Confining the equilibrium size of ¹A₁ in two electrons on four charges 2/3 (right-angled pyramid)

Two electrons move in the continuum around fixed point charges: X(2), X(3) and X(4) are each a distance R from X(1), in three perpendicular directions. In atomic units Ĥ = h₁ + h₂ + 1/r₁₂ + C/R, with h = −∇²/2 − (2/3)/r_X(1) − (2/3)/r_X(2) − (2/3)/r_X(3) − (2/3)/r_X(4). Here C/R is the centres' exact repulsion, so C is 3·(4/9)/1 + 3·(4/9)/1.414 ≈ 2.276. The point group is C3v, with X(1) at (0, 0, −0.43)R, X(2) at (0.82, 0, 0.14)R, X(3) at (−0.41, 0.71, 0.14)R and X(4) at (−0.41, −0.71, 0.14)R. E(R) is the lowest level in ¹A₁ (totally symmetric). Where is its minimum, with the shape held fixed?

Bounds are rounded outwards (lower ones down, upper ones up), C is rounded down in the bound for small R, and each chord's constant term comes from its rounded slope. Gaps and percentages come from the printed numbers, and the gaps are rounded up.

At each size, h is replaced by certified lower bounds on its levels, and 1/r₁₂ by the smaller (Q r₁₂ Q)⁻¹ on a set Q of orbital pairs. That is Bazley's lower bound on E, and it also gives a ρ below the next level. A normalized ψ of K correlated Gaussians gives the upper bound λ, with residual r = (Ĥ − λ)ψ. For a shift c that makes Ĥ + c positive, (Ĥ − E)(Ĥ − ρ)/(Ĥ + c) ≥ 0. This weighted form of Temple's inequality puts E within the gap μ(ρ + c)/(ρ − λ) of λ, for a certified μ ≥ ⟨r|(Ĥ + c)⁻¹|r⟩, rounded up far enough to cover the rounding of λ. An uncertified scan with a small basis locates the well and guides the choice of sizes. At R = 1.68, where ρ = −0.323 and c = 2.646:

K | λ | weighted gap
8 | −0.8290 | 0.00489·2.323/0.5060 ≤ 0.0225
16 | −0.83086 | 0.000917·2.323/0.50786 ≤ 0.00420
32 | −0.831167 | 0.000132·2.323/0.508167 ≤ 0.000604
64 | −0.8312131 | 1.26×10⁻⁵·2.323/0.5082131 ≤ 0.0000576
128 | −0.83121713 | 1.52×10⁻⁶·2.323/0.50821713 ≤ 0.00000695

The well's lowest upper bound is U = −0.83121713, at R = 1.68. Other sizes, each with its own c, can do with fewer Gaussians where they lie well above that:

R | Bazley | ρ | K | λ | weighted gap | best lower bound L | seconds
0.5 | 0.5176 | 1.685 | 8 | 0.5604 | 0.00768·5.733/1.1246 ≤ 0.0392 | 0.5212 | 8.4
1.1 | −0.7558 | −0.016 | 16 | −0.72824 | 0.000809·3.215/0.71224 ≤ 0.00366 | −0.73190 | 9.9
1.53 | −0.8453 | −0.277 | 64 | −0.8273148 | 1.27×10⁻⁵·2.456/0.5503148 ≤ 0.0000567 | −0.8273715 | 23
1.645 | −0.8467 | −0.314 | 128 | −0.83105438 | 1.40×10⁻⁶·2.343/0.51705438 ≤ 0.00000635 | −0.83106073 | 58
1.668 | −0.8466 | −0.320 | 128 | −0.83120566 | 1.63×10⁻⁶·2.316/0.51120566 ≤ 0.00000739 | −0.83121305 | 52
1.68 | −0.8464 | −0.323 | 128 | −0.83121713 | 1.52×10⁻⁶·2.323/0.50821713 ≤ 0.00000695 | −0.83122408 | 53
1.687 | −0.8463 | −0.325 | 128 | −0.83120328 | 1.62×10⁻⁶·2.306/0.50620328 ≤ 0.00000738 | −0.83121066 | 58
1.715 | −0.8520 | −0.333 | 128 | −0.83100382 | 1.79×10⁻⁶·2.28/0.49800382 ≤ 0.00000820 | −0.83101202 | 57
1.85 | −0.8465 | −0.374 | 64 | −0.8272943 | 1.57×10⁻⁵·1.906/0.4532943 ≤ 0.0000661 | −0.8273604 | 19
2.6 | −0.7807 | −0.447 | 16 | −0.76898 | 0.00120·1.508/0.32198 ≤ 0.00563 | −0.77461 | 8.5
5.5 | −0.5727 | −0.464 | 8 | −0.5673 | 0.00645·1.253/0.1033 ≤ 0.0783 | −0.5727 | 6.8
12 | −0.4770 | −0.471 | 8 | −0.464 | no bound | −0.4770 | 18

Scaling lengths by R turns R²Ĥ into a kinetic energy plus R times a fixed potential, so R²E is concave and lies above its chords. Between sizes a and b, R²(E − U) is therefore at least its own chord less |U|(R − a)(b − R). Give each size with L > U the reach w = R√((L − U)/|U|), rounded down. By Cauchy–Schwarz, E stays above U between two sizes whose reaches add up to more than the step between them:

R | L − U | w | w + next w, against the step
0.5 | 1.35241713 | 0.637 | 1.017 > 0.6
1.1 | 0.09931713 | 0.38 | 0.484 > 0.43
1.53 | 0.00384563 | 0.104 | 0.1265 > 0.115
1.645 | 0.00015640 | 0.0225 | 0.02619 > 0.023
1.668 | 0.00000408 | 0.00369 | —
1.68 | −0.00000695 | no reach | —
1.687 | 0.00000647 | 0.0047 | 0.0316 > 0.028
1.715 | 0.00020511 | 0.0269 | 0.1529 > 0.135
1.85 | 0.00385673 | 0.126 | 0.804 > 0.75
2.6 | 0.05660713 | 0.678 | 3.738 > 2.9
5.5 | 0.25851713 | 3.06 | 10.89 > 6.5
12 | 0.35421713 | 7.83 | —

For small R, uniting the centres and dropping the electrons' repulsion (1s², charge 8/3) gives E ≥ −64/9 + 2.2761/R, which is at least 0.47 up to R = 0.3. Its reach there is 0.375, and 1.012 > 0.2 joins it to R = 0.5. For large R, the lowest level of h is above −0.3898 at R = 12 and never falls on stretching (Lieb and Simon), so from there on E ≥ −0.7796 > U. Over all R, then, E is lowest between R = 1.668 and 1.687 (±0.57%). The chords there, rounded down to R²E ≥ 2.33358568 − 2.78549555R and 2.34665574 − 2.79327535R, keep E above −0.8312300 and −0.8312241, so that minimum is in [−0.8312300, −0.83121713]. The minimum is between 0.38677268 and 0.3867856 below separated centres with one 1s electron on a charge 2/3 and one 1s electron on another charge 2/3 (−2/9 − 2/9 = −4/9), a depth known to ±0.0017%. Other ways of breaking up, or of changing shape, may lie lower. Bazley's bounds alone first exceed U at R = 1.1 and 2.6, going outwards.